Is there a gap in a qutrit chain with the moves 01 ↔ 10 and 12 ↔ 21?

Each site of an infinite chain has the states |0⟩, |1⟩, |2⟩, and H = Σhᵢ, where hᵢ acts on 2 consecutive sites as P₁ + P₂ + P₃, with orthogonal projectors on
P₁: |01⟩ − 2|10⟩
P₂: |12⟩ − 2|21⟩
P₃: |20⟩
Bound Δ, the infimum of the positive spectrum over all finite defects and domain walls between zero-energy states.

All bounds are rounded outwards (lower ones down, upper ones up). The percentage after “at least” comes from the printed bounds, and is rounded down.

The moves conserve the counts N(1) and N(2). Up to period 3, the repeating patterns on which no term acts are 0, 1 and 2.

Upper bounds. H maps a finite defect in such patterns only to other shapes and positions of it, and any positive level among these is at least Δ (z is the Bloch phase per step, tried at ±1). A search of hundreds of defects for low levels gave these examples:
- …222 000… cannot move. On it H = 1.
- …000 1 000… only hops, in steps of 1. On it 5H = 5 − 2z − 2z⁻¹. At z = 1 this is 1/5.

On 3 sites, h₁+h₂ splits the strings on which it acts into connected classes:
001 010 100 (and 3 more with this spectrum): [[1,−2,0], [−2,5,−2], [0,−2,4]]/5, eigenvalues 0, 3/5, 7/5
012 021 102: [[2,−2,−2], [−2,4,0], [−2,0,4]]/5, eigenvalues 0, 4/5, 6/5
020 (and 3 more with this spectrum): 1
120 201 210: [[6,0,−2], [0,6,−2], [−2,−2,8]]/5, eigenvalues 4/5, 6/5, 2

Lower bounds. Let εₘ be the least nonzero level of m consecutive terms with open ends. Terms more than 1 apart commute, so their products are ≥ 0, and ‖h‖ ≤ 1. Squaring the block and adding its translates, as Knabe did, then gives Δ ≥ (mεₘ − 1)/(m − 1). A semidefinite program also finds a γ for which H² − γH splits into positive m-term pieces and positive distant products, so Δ ≥ γ.
m | largest matrix | εₘ ≥ | in the class of | Knabe | unknowns in the program | γ | seconds
2 | 3 | 3/5 | 001 | 1/5 | 3 | 0.200000 | 0.04
3 | 6 | 0.4343 | 0001 | 0.151 | – | not run | 0.02
4 | 10 | 0.3527 | 00001 | 0.136 | – | not run | 0.04
5 | 20 | 0.3071 | 000001 | 0.133 | – | not run | 0.1
6 | 35 | 0.2792 | 0000001 | 0.135 | – | not run | 0.2
7 | 70 | 0.2608 | 00000001 | 0.1376 | – | not run | 0.6

A short certificate, checked exactly, is M = {h₁,h₂} + ΣᵢΣ_P aᵢ(P) Pᵢ ≥ 0, where h = ΣP:
projector | a₁, a₂ | 1 − Σa
P₁, P₂ | 2/5, 2/5 | 1/5
P₃ | 1/2, 3/10 | 1/5
The anticommutators have total weight 1 at distance 1, as in H², and farther terms commute and have products ≥ 0. So the translates of M add up to at most H² − (1/5)H, and Δ ≥ 1/5. On each class of connected states on which a term acts, M is
001 010 100 (and 3 more with this spectrum): [[2,−6,4], [−6,18,−12], [4,−12,8]]/25, eigenvalues 0 (×2), 28/25
012 021 102: [[6,−6,−6], [−6,8,4], [−6,4,8]]/25, eigenvalues 0, 4/25, 18/25
020 (and 1 more with this spectrum): 3/10
120 201 210: [[39,8,−44], [8,49,−44], [−44,−44,96]]/50, characteristic polynomial 12500x³ − 46000x² + 32115x − 3792, eigenvalues 0.148, 0.730, 2.80
200 (and 1 more with this spectrum): 1/2

The certificate meets the last defect's level, so Δ = 1/5 exactly. The level ε₇ exceeds Δ by at least 30%.